A donor near a hard surface in a strong magnetic field

A unit charge sits at the origin, and the electron is kept to −0.25 < z by a hard wall, with no image forces. In effective atomic units the nonrelativistic electron has H = ½(p + A)² − 5000 − 1/r, with A = 5000(−y, x, 0), so B = 10000, and the lowest Landau level is at 0. In the 3D continuum, enclose E, the lowest level with L_z = −2.

Bounds, including those on constants and percentages, are rounded outwards (lower ones down, upper ones up), as are the least and greatest depths; even an exact value may get a small safety margin. Gaps and percentages come from the printed numbers.

The Landau level n costs 10000n. Let Vₙ(z) be the attraction's element between levels 0 and n. A unit charge at the origin has V₀ = √5000·[(3 − 4ζ² + 4ζ⁴)g + 6ζ − 4ζ³]/8, with ζ = √5000·|z| and g = √π exp(ζ²) erfc ζ. That peaks at (3/8)√(5000π) ≤ 47, where (Vₙ/V₀)² = 1/12, 3/128 and 5/512 for n = 1, 2, 3, and falls as 1/|z| − 0.0003/|z|³. On n ≥ 1, a computed matrix norm gives 1/r ≤ 0.53n√B, so the attraction uses at most 0.53/√10000 ≤ 0.0054 of those levels' cost. Completing the square on them puts E between the lowest levels of the 1D wells V₀ and
  W = V₀ + Y/0.9946,  Y = Σ Vₙχₙ over all n ≥ 1.
Freezing z gives χₙ = Vₙ/(10000n), and Schur's test allows the smoothed χₙ = (10000n + ½p_z²)⁻¹Vₙ, taken on the whole line. The table's Y is summed from unrounded Vₙ.
z | axial attraction | V₀ | V₁ | V₂ | frozen Y | smoothed Y
0 | ∞ | 47.0 | 13.6 | 7.2 | 0.022 | 0.018
0.005 | 200 | 45.3 | 12.2 | 6.0 | 0.017 | 0.015
0.01 | 100 | 41.4 | 9.46 | 4.1 | 0.010 | 0.0095
0.02 | 50.0 | 32.9 | 5.06 | 1.5 | 0.0027 | 0.0030
0.04 | 25.0 | 21.5 | 1.54 | 0.24 | 2.4e-4 | 2.9e-4
0.1 | 10.0 | 9.72 | 0.155 | 0.0058 | 2.4e-6 | 2.5e-6
0.4 | 2.50 | 2.50 | 0.00269 | 7.1e-6 | 7.2e-10 | 7.2e-10

The nodes of u″ = −q²u, q² = 2(depth + ε), count the levels below ε. Take ε = −8.71 with the frozen W's greatest depth in each step, and ε = −3.8 with V₀'s least. Start from u(−0.25) = 0, and carry q and u′/u unrounded.
z | greatest | q | final u′/u | least | q | final u′/u
−0.25 to −0.1 | 9.74 | 1.44 | 6.56 | 3.98 | 0.600 | 6.65
−0.1 to −0.06 | 15.5 | 3.69 | 4.76 | 9.7 | 3.44 | 4.87
−0.06 to −0.04 | 21.6 | 5.08 | 3.87 | 15.4 | 4.82 | 4.01
−0.04 to −0.024 | 30.1 | 6.54 | 3.00 | 21.4 | 5.93 | 3.24
−0.024 to −0.012 | 39.7 | 7.87 | 2.17 | 29.9 | 7.22 | 2.51
−0.012 to 0.002 | 47.1 | 8.76 | 1.06 | 39.6 | 8.46 | 1.45
0.002 to 0.015 | 46.8 | 8.73 | 0.0649 | 37 | 8.15 | 0.577
0.015 to 0.026 | 37.1 | 7.54 | −0.561 | 28.6 | 7.04 | 0.0305
0.026 to 0.04 | 28.8 | 6.34 | −1.13 | 21.4 | 5.93 | −0.463
0.04 to 0.06 | 21.6 | 5.08 | −1.69 | 15.4 | 4.82 | −0.937
0.06 to 0.09 | 15.5 | 3.69 | −2.21 | 10.7 | 3.71 | −1.39
0.09 to 0.13 | 10.8 | 2.04 | −2.61 | 7.55 | 2.74 | −1.79
0.13 to 0.19 | 7.59 | 1.50i | −2.93 | 5.21 | 1.68 | −2.20
0.19 to 0.32 | 5.23 | 2.64i | −3.26 | 3.1 | 1.18i | −2.82
Beyond 0.32 the depths 3.12 and 0 add a node if u′/u < −3.34 and −2.76. With 0 and 1 nodes, −8.71 ≤ E ≤ −3.8.

With fine steps, and χ₁ to χ_N smoothed and used in the trial f(z)(|0⟩ + Σχₙ|n⟩):
N | lower | upper | gap/binding | seconds
0 | −6.2753 | −6.2731 | 0.035% | 0.3
1 | −6.27516 | −6.27426 | 0.014% | 0.3
3 | −6.27515 | −6.27440 | 0.012% | 0.3
10 | −6.27514 | −6.27441 | 0.012% | 0.3
Relative gaps use the electron's binding energy at the best upper bound, 6.27441. The adiabatic approximation, which keeps V₀ alone, has its level between −6.27385 and −6.27315. So the fine steps account for a gap of at most 0.012%, and that approximation misses between 0.0089% and 0.032% of the binding.

The adiabatic state has ⟨V₀⟩ ≈ 13.9, ⟨z⟩ ≈ 0.12 and √⟨z²⟩ ≈ 0.222 (uncertified), and rms distance from the axis √(6/10000) ≈ 0.0245.

Varying the wall's z:
wall's z | lower | upper
1 | −0.180368 | −0.180345
0 | −0.496962 | −0.496882
−0.2 | −4.68998 | −4.68932
−0.5 | −9.11741 | −9.11665
−1 | −9.51920 | −9.51847
−2 | −9.52600 | −9.52527